Quantum Max Cut on a graph with 7 vertices and 9 edges

On 7 qubits, hᵢⱼ = (1 − SWAPᵢⱼ)/2 projects on a singlet. Bound the top eigenvalue λ of Σ hᵢⱼ over the 9 edges 1–2, 2–3, 2–5, 2–6, 2–7, 3–4, 5–6, 5–7, 6–7.

Bounds are rounded outwards (lower ones down, upper ones up). Percentages come from the printed bounds, and the share of λ that the matching achieves is rounded down.

Any state's score bounds λ from below. A maximum cut, {1,3,6,7} | {2,4,5}, misses 2–5, 6–7, and scores 7/2 as a product state. Singlets on the matching 2–7, 3–4, 5–6 leave 1/4 on the other edges, and score 3 + 6/4 = 4.5.

From above, a star of d edges has Σh ≤ (d+1)/2, so the positive parts of 2⟨h⟩ − 1 form a fractional matching. Its dual, yᵢ + yⱼ ≥ 1 with y = 1 on {3} and 1/2 on {1,2,5,6,7} (0 elsewhere), gives λ ≤ (9 + 3.5)/2 = 6.25.

Squares of Hermitian operators are nonnegative, and expand by h² = h and {hᵢⱼ, hᵢₖ} = (hᵢⱼ + hᵢₖ − hⱼₖ)/2.
  (7 − 3(h₁₂ + h₂₅ + h₂₆ + h₂₇) − h₂₃)² = 49 − 18(h₁₂ + h₂₅ + h₂₆ + h₂₇) − 7h₂₃ − 1.5(h₁₃ + h₃₅ + h₃₆ + h₃₇) − 4.5(h₁₅ + h₁₆ + h₁₇ + h₅₆ + h₅₇ + h₆₇), weight 13
  (7 − 3h₂₃ − 6h₃₄)² = 49 − 24h₂₃ − 39h₃₄ − 9h₂₄, weight 6
  (3 − 2(h₅₆ + h₅₇ + h₆₇))² = 9 − 6(h₅₆ + h₅₇ + h₆₇), weight 29
The weighted sum is ≥ 0, with constant 13×49 + 6×49 + 29×9 = 1192. Dropping non-edges, each coefficient of −h should reach 234:
  1–2: 13×18 = 234
  2–3: 13×7 + 6×24 = 235
  2–5, 2–6, 2–7: 13×18 = 234
  3–4: 6×39 = 234
  5–6, 5–7, 6–7: 13×4.5 + 29×6 = 232.5, short by 1.5 each
Since h ≤ 1, λ ≤ (1192 + 4.5)/234 < 5.1133.

Diagonalization certifies 4.85463 ≤ λ ≤ 4.85464. Measured from the lower end, the stars are 29% off and these squares 5.3%. At level k of a hierarchy, a semidefinite program finds the best sum of squares of degree-k polynomials in Paulis or swaps:
  Pauli level 1 (11 moments): λ ≤ 6.0001, 24% off
  swap level 1 (42 moments): λ ≤ 4.8590, 0.090% off
  Pauli level 2 (42 moments): λ ≤ 4.85468, 0.0010% off
  swap level 2 (67 moments, 0.3 s): λ ≤ 4.85464, <0.001% off

Uncertified ⟨h⟩ at swap level 1 (in brackets, one of several top eigenstates, symmetrized), for one edge of each symmetry class: 0.72 (0.72) on 1–2, 0.48 (0.47) on 2–3, 0.41 (0.41) on 2–5, 0.94 (0.94) on 3–4, 0.50 (0.50) on 5–6.

Total spin 7/2 scores 0. For each lower total spin S, the top eigenvalue, and its bound from swap level 1 with ⟨hS²⟩ = S(S+1)⟨h⟩ imposed:
  S = 5/2, irrep [6,1], dimension 7 − 1 = 6: x/2 ≈ 3.026, where x³ − 9x² + 19x − 7 = 0; bound 3.026
  S = 3/2, irrep [5,2], dimension 21 − 7 = 14: x/2 ≈ 4.085, where x³ − 19x² + 117x − 233 = 0; bound 4.162
  S = 1/2, irrep [4,3], dimension 35 − 21 = 14: x/2 ≈ 4.855, where x³ − 22x² + 156x − 356 = 0; bound 4.857
Only S = 1/2 has a bound reaching λ.

By the printed squares alone, the matching achieves 4.5/5.1133 ≥ 88.0% of λ.